Six s and d bosons between the O(6) and SU(3) limits: the lowest L = 6 level

In the interacting boson model of a nucleus, six bosons occupy one s and five d states. With n_d the number of d bosons, d̃_m = (−1)^m d_(−m) and T_k = [d† × d̃] coupled to rank k,
H = −Q·Q, Q = d†s + s†d̃ − 0.4 (√7/2) T₂,
in units of the quadrupole strength. Bound E, the lowest energy with angular momentum L = 6.

After allowing for any numerical error, bounds are rounded outwards (lower ones down, upper ones up), and gaps come from the printed numbers. In the pair matrices, diagonal elements are rounded down, and the others away from zero.

Q = 0.6 Q′ + 0.4 Q″ mixes generators of O(6) and SU(3), so Q·Q = 0.6 Q′·Q′ + 0.4 Q″·Q″ − 0.42 T₂·T₂. In the labels σ of O(6) and τ of O(5), Q′·Q′ = σ(σ + 4) − τ(τ + 3), while Q″·Q″ = C/2 − 3L(L + 1)/8 with the SU(3) Casimir C = λ² + μ² + λμ + 3λ + 3μ, and T₂·T₂ = [4n_d(n_d + 5) − 4τ(τ + 3) + L(L + 1)]/14. So at L = 6, H = f − 0.6 σ(σ + 4) − 0.2 C, with f = 0.6 n_d + 0.12 n_d² + 0.48 τ(τ + 3) + 7.56, and E is at least the sum of the parts' minima. This L allows τ = 3, 4, 5, 6 with n_d = τ, τ + 2, …, and f is least at n_d = 3, τ = 3. With σ ≤ 6 and C ≤ 12·15 (at λ = 12, μ = 0), E ≥ 19.08 − 36 − 36 ≥ −52.92. The first two parts both conserve τ, and together are tridiagonal in n_d, since σ(σ + 4) = 6·10 − P†P with P = d̃·d̃ − s². At τ = 3 the diagonal is (−13.32, −0.6) and the off-diagonal −0.6·(√132), with no eigenvalue below −16.34. Next, τ = 4 has none below −10.47, τ = 5 none below −3.24 and τ = 6 none below 5.40. So E ≥ −16.34 − 36 ≥ −52.34.

H is also a sum over 15 pairs, once one-body terms are shared among 5 partners. On the pair states (s², d²) of spin 0, (sd, d²) of spin 2 and d² of spin 4, the pair Hamiltonian, rounded so that its lowest eigenvalues can only fall, is [−2, −4.4722; −4.4722, −1.072], [−3.256, 1.4967; 1.4967, −0.392] and −0.672, with lowest eigenvalues ≥ −6.0323, −3.8955 and −0.672. So E ≥ 15·(−6.0323) ≥ −90.49. Fixing ⟨L·L⟩ = 42 gives −54.38. That optimum is no state, since its unrounded moments give ⟨|d†s − s†d̃|²⟩ ≈ −19 and ⟨T₃·T₃⟩ ≈ −0.57.

Squares of one-body operators can't be negative, so they can be subtracted from H first, as can any multiple of L·L − 42, which vanishes in this sector. The best choice, rounded, is O₁†·O₁ + 0.36 (L·L − 42), with O₁ = −0.3 d†s + 0.4 s†d̃. The pair matrices become [−1.172, −3.9355; −3.9355, 3.328], [−3.052, 1.4967; 1.4967, 1.848] and −3.472, with lowest eigenvalues ≥ −3.4553, −3.473 and −3.472. So E ≥ 15·(−3.473) ≥ −52.10. Unrounded, the bound is −51.97. Reoptimized, it falls to −54.10 without the squares of rank 2, while any other one kind can be left out to these digits.

The lowest L = 6 states of the three symmetry limits, and diagonalization (17 states), give upper bounds. The relaxations' moments are uncertified.
source | bound on E | ⟨n_d⟩ | ⟨n_d²⟩ | ⟨Q·Q⟩
U(5) vibrator | ≤ −37.31 | 3.00 | 9.00 | 37.32
O(6) γ-soft rotor | ≤ −43.76 | 3.43 | 12.43 | 43.77
SU(3) rotor | ≤ −47.08 | 4.27 | 19.18 | 47.09
diagonalization | ≤ −49.05 | 3.76 | 14.95 | 49.05
with squares (30 ms) | ≥ −51.97 | 3.51 | 17.09 | 51.97
pairs and L·L (30 ms) | ≥ −54.38 | 3.43 | 20.60 | 54.38
So −51.97 ≤ E ≤ −49.05, with the lower bound from the unrounded squares, which aren't printed. Relative to the quadrupole energy 49.05, the gaps are 7.9% for the separate Casimirs, 6.7% for the tridiagonal bound, 11% for pairs with ⟨L·L⟩ fixed and 6.0% with squares. Those last two fix only the mean of L·L, and mixing 7/26 of the true L = 12 level into the L = 0 one meets that at the energy (7/26)·(−10.08) + (19/26)·(−65.65) ≈ −50.69, which no positivity condition could exclude.

Two lower bounds and the upper bound, for even L up to 8:
L | tridiagonal | with squares | E ≤
0 | −70.08 | −66.91 | −65.65
2 | −66.79 | −64.85 | −62.99
4 | −60.89 | −59.85 | −57.35
6 | −52.34 | −51.97 | −49.05
8 | −41.07 | −41.21 | −38.30
E(2) − E(0) lies between 0.80 and 3.92, and the ratio [E(4) − E(0)]/[E(2) − E(0)] between 1.80 and 10.38.